A particle in a floor plan of four rectangles

· A ·
B C D

The columns are 3, 2 and 2 wide, and the rows, from the top, 3 and 1 high. Bound the lowest eigenvalue λ of the continuum −∇² in the lettered region, with ψ = 0 on its walls. Which shared edges matter most to the lower bound?

Bounds are rounded outwards (lower ones down, upper ones up). Gaps and losses come from the printed bounds.

Enlarging the region lowers λ, so the enclosing 7×4 box gives λ ≥ π²(1/49 + 1/16) ≥ 0.8182. Rounding it into a disc of the same area 13 also lowers it (Faber–Krahn), so λ ≥ 2.4048²π/13 ≥ 1.397. Along a wall-to-wall chord of length ℓ, the kinetic energy is at least π²/ℓ² per unit probability. Summed over the axis-parallel chords through a point, 1/ℓ² is 1/49 + 1/16 = 65/784 in C; 1/16 + 1/4 = 5/16 in A; 1/49 + 1 = 50/49 in B and D. So λ ≥ 65π²/784 ≥ 0.8182.

The inscribed 2×4 rectangle AC gives λ ≤ 5π²/16 ≤ 3.085. A better trial state mixes the normalized ground states of two rectangles, each extended by zero: u₁ on AC (2×4, level 3.085) and u₂ on BCD (7×1, level 10.08). Where they overlap, (∫uᵢuⱼ, ∫∇uᵢ·∇uⱼ) is (0.156, 0.128) for u₁u₂. These are rounded to the safe side, and ψ = 50u₁ + 3u₂ has ∫ψ² ≥ 2555.8 and ∫|∇ψ|² ≤ 7841.62, so λ ≤ 3.069.

Hersch's method gives each shared edge its own number p, and adds p∫ψ² over that edge to the energy on one side and −p∫ψ² on the other, which changes nothing in total. Each rectangle then separates into intervals with these Robin coefficients at their ends (∞ at walls), and λ is at least the lowest rectangle's level. The table gives each interval's two coefficients and its ground state, with rounded constants and coordinates measured within the rectangle, and adds up the exact levels, each rounded down.

rectangle | x ends: ground state | y ends: ground state | level ≥
A | (∞, ∞): sin(πx/2) | (0.39, ∞): sin(0.694(3−y)) | 2.467 + 0.481 = 2.948
B | (∞, −2.63): sinh(2.63x) | (∞, ∞): sin(πy) | −6.917 + 9.869 = 2.952
C | (2.63, 2.63): sin(1.16x + 0.41) | (∞, −0.39): sin(1.27y) | 1.337 + 1.622 = 2.959
D | (−2.63, ∞): sinh(2.63(2−x)) | (∞, ∞): sin(πy) | −6.917 + 9.869 = 2.952

Hence λ ≥ 2.948, set by A. Subdividing tightens this. Each row below uses the optimal p on its grid for the lower bound, and Rayleigh–Ritz with piecewise biquadratic functions for the upper one. Graded parts grow as 1:3:5:… from both ends.

parts per side | numbers p | functions | lower | upper | gap/upper | time
1 | 3 | 7 | 2.950 | 3.066 | 3.8% | 7 ms
2 equal | 22 | 45 | 2.960 | 3.036 | 2.5% | 10 ms
4 equal | 108 | 217 | 2.982 | 3.014 | 1.1% | 30 ms
8 equal | 472 | 945 | 2.995 | 3.011 | 0.53% | 50 ms
8 graded | 472 | 945 | 3.0029 | 3.0090 | 0.20% | 60 ms
16 graded | 1968 | 3937 | 3.0067 | 3.0085 | 0.060% | 0.2 s

The certificate's 2.948 closes 96% of the gap between Faber–Krahn's 1.397 and the upper bound 3.0085.

The undivided rectangles give 2.950 with optimal p. Here one edge at a time is held at p = 0, a plain Neumann cut, and the others are re-optimized.

edge | size of its best p | λ ≥ | loss
A–C | 0.39 | 2.741 | 0.209
C–D or B–C | 2.63 | 2.781 | 0.169

The largest p, 2.63 at C–D (tied with one other), isn't the most needed: its two rectangles hold 13% of the best trial state, and those of A–C hold 99.7%.